Closed-form bounds for a C₂₁H₁₅ radical with four hexagons in the Hubbard model

The molecule is C₂₁H₁₅, with the SMILES [CH2]c1ccc2cc(C=C)c3c4ccccc4ccc3c2c1. Its 21 carbons, numbered in that order, have one π orbital each, and the 24 bonds are 1–2–…–9, 10–11–…–21, 2–21, 5–20, 7–10, 10–19 and 11–16. The Hamiltonian is H = −t Σ hᵢⱼ + U Σ nᵢ↑nᵢ↓, where hᵢⱼ = Σσ (c†ᵢσ cⱼσ + h.c.) hops along a bond. Here t = 1 and U = 3, so energies are in units of t.

We bracket E₀, the lowest energy of this finite lattice model with 21 π electrons, from the bond graph and its spectrum. Working figures are rounded, while bounds come from interval arithmetic.

Bounds are rounded outwards (lower ones down, upper ones up), and working figures to the nearest. Gaps and percentages come from the printed bounds.

The graph is bipartite, with the 11 atoms 1, 3, 5, 7, 9, 11, 13, 15, 17, 19 and 21 on one sublattice and 10 on the other, so by Lieb's theorem the ground state has spin 1/2. Its adjacency matrix A has one zero eigenvalue, and the others are ±x, where y = x² solves y¹⁰ − 24y⁹ + 241y⁸ − … + 136 = 0. So x = 2.5373, 2.1966, 1.8797, 1.6505, 1.4142, 1.3017, 1.1385, 0.8392, 0.6899 and 0.5558. Dropping the repulsion gives E₀ ≥ −2Σx ≥ −28.407.

At half filling the repulsion equals 1.5Σ(nᵢ − 1)². Shared equally among each atom's bonds, it leaves 24 dimers, whose lowest states are singlets at w/2 − √(w²/4 + 4), with w the mean of 3/degree over the two ends.

degrees | bonds | w | energy ≥
1 and 2 | 1 | 9/4 | −1.1697
1 and 3 | 1 | 2 | −1.2361
2 and 2 | 5 | 3/2 | −1.3861
2 and 3 | 11 | 5/4 | −1.4704
3 and 3 | 6 | 1 | −1.5616

These add up to −34.8803, worse than dropping the repulsion. Give each atom all of its repulsion and half of each hop. Its d neighbours act as one orbital with hopping √d/2, so that star's lowest energy is 0.75 − √(0.5625 + d). With two of degree 1, 11 of degree 2 and eight of degree 3, E₀ ≥ −2×0.5000 − 11×0.8508 − 8×1.1375 = −19.4588.

Langer and Mattis's bound splits H − 15.75 by spin, into two copies of Tσ + 0.75Σsᵢ(nᵢσ − ½), where Tσ is one spin's hopping and sᵢ = 2nᵢ,−σ − 1 = ±1 is conserved. With s the diagonal matrix of those signs, each is at least −½tr√(A² + 0.5625 − 0.75(As + sA)). Changing sign on one sublattice reverses only the last term, so by concavity it can be dropped:
E₀ ≥ 15.75 − tr√(A² + 0.5625) ≈ 15.75 − 2(2.6458 + 2.3211 + 2.0238 + 1.8129 + 1.6008 + 1.5023 + 1.3633 + 1.1255 + 1.0190 + 0.9335) − 0.75 = −17.6960, and the certified bound is E₀ ≥ −17.697.

For upper bounds, let the two spins fill the negative levels of −A with opposite staggered potentials ±Δ. At Δ = 0.9, with ω = √(x² + Δ²), each eigenvalue ±x contributes −x²/ω to the hopping energy and Δ/ω to the total staggered moment.

x | eigenvalues | ω | x²/ω | Δ/ω
2.5373 | 2 | 2.6922 | 2.3913 | 0.3343
2.1966 | 2 | 2.3738 | 2.0326 | 0.3791
1.8797 | 2 | 2.0841 | 1.6953 | 0.4318
1.6505 | 2 | 1.8799 | 1.4491 | 0.4787
1.4142 | 2 | 1.6763 | 1.1931 | 0.5369
1.3017 | 2 | 1.5825 | 1.0707 | 0.5687
1.1385 | 2 | 1.4513 | 0.8931 | 0.6201
0.8392 | 2 | 1.2306 | 0.5723 | 0.7314
0.6899 | 2 | 1.1340 | 0.4197 | 0.7937
0.5558 | 2 | 1.0578 | 0.2920 | 0.8508
0.0000 | 1 | 0.9000 | 0.0000 | 1.0000

The hopping energy is −24.0184, and the moment per atom is m = 0.59290. Each atom's double occupancy is (1 − mᵢ²)/4, and uneven moments only lower the total, so this spin-density wave's repulsion is at most 15.75(1 − m²) ≈ 10.2134, and E₀ ≤ −13.805. A self-consistent unrestricted determinant reaches −13.908, with |n↑ − n↓| = 0.82 (1), 0.77 (9), 0.63 (6, 21), 0.62 (8), 0.61 (3), 0.60 (4, 17), 0.59 (15, 18), 0.58 (12), 0.57 (13, 14), 0.50 (7), 0.49 (10), 0.48 (2, 19, 20), 0.47 (5, 11) and 0.46 (16) on the atoms in brackets.

A product of singlets puts the six-electron ground state on the hexagons {2, 3, 4, 5, 20, 21} and {10, 11, 16, 17, 18, 19} (at most −4.4333 each) and the two-electron one on 6–7, 8–9, 12–13 and 14–15 (1.5 − √6.25 = −1.0000 each), and leaves one electron on atom 1. The other eight bonds average to zero, so E₀ ≤ −12.866.

With the unrestricted determinant, −17.697 ≤ E₀ ≤ −13.908, a gap of 27% of that state's binding energy from separate atoms. The ground state is also a trial state at any other U′, with energy E₀ + (U′ − 3)D, where D = Σ⟨nᵢ↑nᵢ↓⟩. Langer and Mattis's bound is −28.407 at U′ = 0 and −9.218 at U′ = 9, so (−9.218 + 13.908)/6 ≤ D ≤ (−13.908 + 28.407)/3. The mean double occupancy D/21 therefore lies between 0.037 and 0.231.